Bounds on the charge gap of a C₈H₈ hydrocarbon with one pentagon in the Hubbard model

The molecule is C₈H₈, with the SMILES C=CC1=CC=CC1=C. Its eight carbons, numbered in that order, have one π orbital each, and the eight bonds are 1–2–…–8 and 3–7. The Hamiltonian is H = −t Σ hᵢⱼ + U Σ nᵢ↑nᵢ↓, where hᵢⱼ = Σσ (c†ᵢσ cⱼσ + h.c.) hops along a bond. Here t = 1 and U = 3, so energies are in units of t.

E(N) is the lowest energy of this finite lattice model with N π electrons and any spin. We bound Δ = E(9) + E(7) − 2E(8), the model's ionization energy less its electron affinity.

Bounds are rounded outwards (lower ones down, upper ones up). Differences and percentages come from the printed numbers.

The Hückel levels are −2.2427, −1.2858, −1, −0.4410, 0.2266, 1, 1.6896 and 2.0534, so eight free electrons close a shell below a gap of 0.6676. Atom by atom, the frontier orbitals are (0.53, 0.24, −0.43, −0.39, 0.26, 0.50, −0.04, −0.09) at −0.4410 and (0.33, −0.07, −0.31, 0.30, 0.24, −0.36, −0.16, 0.70) at 0.2266.

energy | N = 7 | N = 8 | N = 9 | second difference
free electrons | −9.4980 | −9.9390 | −9.7124 | 0.6676
least interaction energy | 0 | 0 | 3 | 3
best determinant found (upper bounds) | −5.302 | −4.411 | −2.618 | 0.902
Lanczos vector (upper bounds) | −6.204 | −5.363 | −3.486 | 1.036

The Lanczos vectors have spins 1/2, 0 and 1/2. To prove Δ > 0, lower bounds on E(7) and E(9) must add up to more than 2×(−5.363) = −10.726. For each N we minimize ⟨H⟩ over moments for which ⟨A†B⟩ is a positive semidefinite matrix and ⟨A†(Σnᵢ − N)⟩ = 0, and verify the dual solution in interval arithmetic. For N = 7 and 9 every multiplet has a member with total Sᶻ = ½, so that is fixed too. Rung 0 draws A and B from 1, cᵢσ, nᵢ, nᵢ↑nᵢ↓, cᵢ↑cᵢ↓ and the spins Sᵢ, and each later rung adds a family, all together with adjoints, spin-rotated images and i ↔ j.

rung | added | most moments | seconds | E(7) ≥ | E(8) ≥ | E(9) ≥ | Δ ≥ | Δ ≤
0 | – | 388 | 0.5 | −9.496 | −9.785 | −6.713 | −5.483 | 9.880
1 | nᵢ↓cᵢ↑ on the 8 atoms | 556 | 0.7 | −6.869 | −6.029 | −3.998 | −0.141 | 2.368
2 | Sᶻᵢcⱼ↑ + S⁻ᵢcⱼ↓ on the 8 bonds | 1174 | 3.7 | −6.485 | −5.636 | −3.692 | 0.549 | 1.582
3 | Sᶻᵢcₖ↑ + S⁻ᵢcₖ↓ on the 10 pairs i, k two bonds apart | 2512 | 28 | −6.403 | −5.493 | −3.616 | 0.707 | 1.296
4 | c†ⱼ↓cᵢ↑cᵢ↓ on the 8 bonds | 3761 | 78 | −6.380 | −5.487 | −3.601 | 0.745 | 1.284
5 | c†ᵢσ cⱼσ′ and cᵢσ cⱼσ′ on the 8 bonds | 4368 | 93 | −6.352 | −5.479 | −3.579 | 0.795 | 1.268

Rung 2 is the first to prove Δ > 0. By the last, eight electrons are favoured over both 7 and 9 for every chemical potential between −5.363 + 6.352 = 0.989 and −3.579 + 5.363 = 1.784. From rung 3 on, the interaction provably widens the free gap of 0.6676. The last brackets on the three energies are 0.148, 0.116 and 0.093 wide, which makes that on Δ 0.473 wide, or 46% of the trial states' |Δ|.

Rung 3 gives these bounds when it is told less about the sector.

rung 3 with | E(7) ≥ | E(8) ≥ | E(9) ≥ | Δ ≥ | Δ ≤
no condition on Sᶻ | −6.438 | −5.493 | −3.652 | 0.636 | 1.296
only ⟨Σnᵢ⟩ = N | −6.438 | −5.493 | −3.653 | 0.635 | 1.296

These are some of the last rung's uncertified moments, with the trial states' in brackets.

moment | N = 7 | N = 8 | N = 9
⟨n₁⟩ | 0.889 (0.891) | 1.004 (1.005) | 1.073 (1.065)
⟨n₂⟩ | 0.889 (0.899) | 1.002 (1.002) | 1.056 (1.043)
⟨n₃⟩ | 0.848 (0.838) | 1.019 (1.024) | 1.170 (1.177)
⟨n₄⟩ | 0.866 (0.853) | 1.013 (1.012) | 1.162 (1.165)
⟨n₅⟩ | 0.892 (0.898) | 1.008 (1.008) | 1.151 (1.158)
⟨n₆⟩ | 0.861 (0.855) | 1.017 (1.028) | 1.163 (1.165)
⟨n₇⟩ | 0.899 (0.914) | 0.981 (0.976) | 1.141 (1.145)
Σ⟨nᵢ↑nᵢ↓⟩ | 0.664 (0.734) | 0.992 (1.034) | 1.691 (1.736)

For other values of U rung 3 gives:

U | E(7) | E(8) | E(9) | Δ ≥ | trial Δ | Δ ≤
1 | [−8.168, −8.133] | [−8.097, −8.072] | [−7.409, −7.385] | 0.567 | 0.626 | 0.676
2 | [−7.158, −7.045] | [−6.629, −6.551] | [−5.395, −5.322] | 0.549 | 0.735 | 0.891
4 | [−5.836, −5.561] | [−4.622, −4.463] | [−2.020, −1.835] | 1.070 | 1.530 | 1.848
8 | [−4.573, −4.150] | [−2.685, −2.545] | [3.334, 3.644] | 3.851 | 4.584 | 4.864
16 | [−3.701, −3.224] | [−1.393, −1.324] | [12.288, 12.652] | 11.235 | 12.076 | 12.214